Temple's inequality for a sextic potential in three dimensions

(a) A particle in three dimensions has H = −∇² + V with V = 9r⁶ + r⁴/2 − 4r² (ħ²/2m = 1). E₀ is its lowest energy. Enclose E₀ from the mean and variance of H in simple states, with a proved bound on the next level.
(b) As in (a), with V = 9r⁶ + 4r⁴ − 4r².
(c) As in (a), with V = 9r⁶ + 9r⁴ − 4r².

Bounds are rounded outwards (lower ones down, upper ones up), and energy variances are rounded up. Gaps and percentages come from the rounded numbers as printed.

(a) The ground state has no node, so work among radial states. Here ∇²ψ = ψ″ + 2ψ′/r, with weight r².

Let E₁ be the next level in this sector. The harmonic potential V₀ = 16r² has levels eₙ = 4(4n + 3). Since
  V − V₀ + 89/8 = 9r⁶ + r⁴/2 − 20r² + 89/8 = (r² − 5/6)²(9r² + 99/8) + (25/8)(r² − 9/10)² ≥ 0
min–max gives E₁ ≥ 28 − 89/8 = 135/8.

If E₁ ≥ ρ, then (H − E₀)(H − ρ) ≥ 0, so a state of mean energy η < ρ and variance σ² gives Temple's bounds η − σ²/(ρ − η) ≤ E₀ ≤ η. Take ρ = 135/8.

For ψ = φ = e^(−9r²/4), (H − 27/2)ψ = (9r⁶ + r⁴/2 − 97r²/4)φ. Averaging over the normalized φ², ⟨rⁿ⁺²⟩/⟨rⁿ⟩ = (n + 3)/9, so ⟨r²⟩ = 1/3, ⟨r⁴⟩ = 5/27, ⟨r⁶⟩ = 35/243, ⟨r⁸⟩ = 35/243, ⟨r¹⁰⟩ = 385/2187 and ⟨r¹²⟩ = 5005/19683. Then
  (ψ, (H − 27/2)ψ) = ⟨9r⁶ + r⁴/2 − 97r²/4⟩ = 35/27 + 5/54 − 97/12 = −241/36
  ‖(H − 27/2)ψ‖² = ⟨81r¹² + 9r¹⁰ − 1745r⁸/4 − 97r⁶/4 + 9409r⁴/16⟩ = 5005/243 + 385/243 − 61075/972 − 3395/972 + 47045/432 = 251765/3888
so η = 27/2 − 241/36 = 245/36 and σ² = 251765/3888 − (241/36)² < 20. Thus E₀ ≥ 245/36 − 20/(135/8 − 245/36) = 25157/5220 > 4.81.

So 4.81 ≤ E₀ ≤ 6.81, a gap of 29% of the zero-point energy (6.88). Numerically (uncertified) E₀ ≈ 5.928. On the same scale the lower bound misses it by 16%, and the upper by 13%. Weinstein's η − σ, which is first order in σ, gives only E₀ ≥ 2.33 for this state.

(b) The harmonic potential V₀ = 16r² has levels eₙ = 4(4n + 3). Since
  V − V₀ + 9 = 9r⁶ + 4r⁴ − 20r² + 9 = 9r²(r² − 2/3)² + 16(r² − 3/4)² ≥ 0
min–max gives E₁ ≥ 28 − 9 = 19.

Take ρ = 19.

For ψ = φ = e^(−9r²/4), (H − 27/2)ψ = (9r⁶ + 4r⁴ − 97r²/4)φ. Averaging over the normalized φ², ⟨rⁿ⁺²⟩/⟨rⁿ⟩ = (n + 3)/9, so ⟨r²⟩ = 1/3, ⟨r⁴⟩ = 5/27, ⟨r⁶⟩ = 35/243, ⟨r⁸⟩ = 35/243, ⟨r¹⁰⟩ = 385/2187 and ⟨r¹²⟩ = 5005/19683. Then
  (ψ, (H − 27/2)ψ) = ⟨9r⁶ + 4r⁴ − 97r²/4⟩ = 35/27 + 20/27 − 97/12 = −653/108
  ‖(H − 27/2)ψ‖² = ⟨81r¹² + 72r¹⁰ − 841r⁸/2 − 194r⁶ + 9409r⁴/16⟩ = 5005/243 + 3080/243 − 29435/486 − 6790/243 + 47045/432 = 208645/3888
so η = 27/2 − 653/108 = 805/108 and σ² = 208645/3888 − (653/108)² < 17.2. Thus E₀ ≥ 805/108 − 17.2/(19 − 805/108) = 93397/15660 > 5.96.

So 5.96 ≤ E₀ ≤ 7.46, a gap of 20% of the zero-point energy (7.50). Numerically (uncertified) E₀ ≈ 6.887. On the same scale the lower bound misses it by 12%, and the upper by 7.6%. Weinstein's η − σ, which is first order in σ, gives only E₀ ≥ 3.30 for this state.

(c) The harmonic potential V₀ = 25r² has levels eₙ = 5(4n + 3). Since
  V − V₀ + 13 = 9r⁶ + 9r⁴ − 29r² + 13 = 9r²(r² − 2/3)² + 21(r² − 11/14)² + 1/28 ≥ 0
min–max gives E₁ ≥ 35 − 13 = 22.

Take ρ = 22.

For ψ = φ = e^(−9r²/4), (H − 27/2)ψ = (9r⁶ + 9r⁴ − 97r²/4)φ. Averaging over the normalized φ², ⟨rⁿ⁺²⟩/⟨rⁿ⟩ = (n + 3)/9, so ⟨r²⟩ = 1/3, ⟨r⁴⟩ = 5/27, ⟨r⁶⟩ = 35/243, ⟨r⁸⟩ = 35/243, ⟨r¹⁰⟩ = 385/2187 and ⟨r¹²⟩ = 5005/19683. Then
  (ψ, (H − 27/2)ψ) = ⟨9r⁶ + 9r⁴ − 97r²/4⟩ = 35/27 + 5/3 − 97/12 = −553/108
  ‖(H − 27/2)ψ‖² = ⟨81r¹² + 162r¹⁰ − 711r⁸/2 − 873r⁶/2 + 9409r⁴/16⟩ = 5005/243 + 770/27 − 2765/54 − 3395/54 + 47045/432 = 170845/3888
so η = 27/2 − 553/108 = 905/108 and σ² = 170845/3888 − (553/108)² < 17.8. Thus E₀ ≥ 905/108 − 17.8/(22 − 905/108) > 7.07.

So 7.07 ≤ E₀ ≤ 8.38, a gap of 16% of the zero-point energy (8.40). Numerically (uncertified) E₀ ≈ 8.028. On the same scale the lower bound misses it by 11%, and the upper by 4.2%. Weinstein's η − σ, which is first order in σ, gives only E₀ ≥ 4.16 for this state.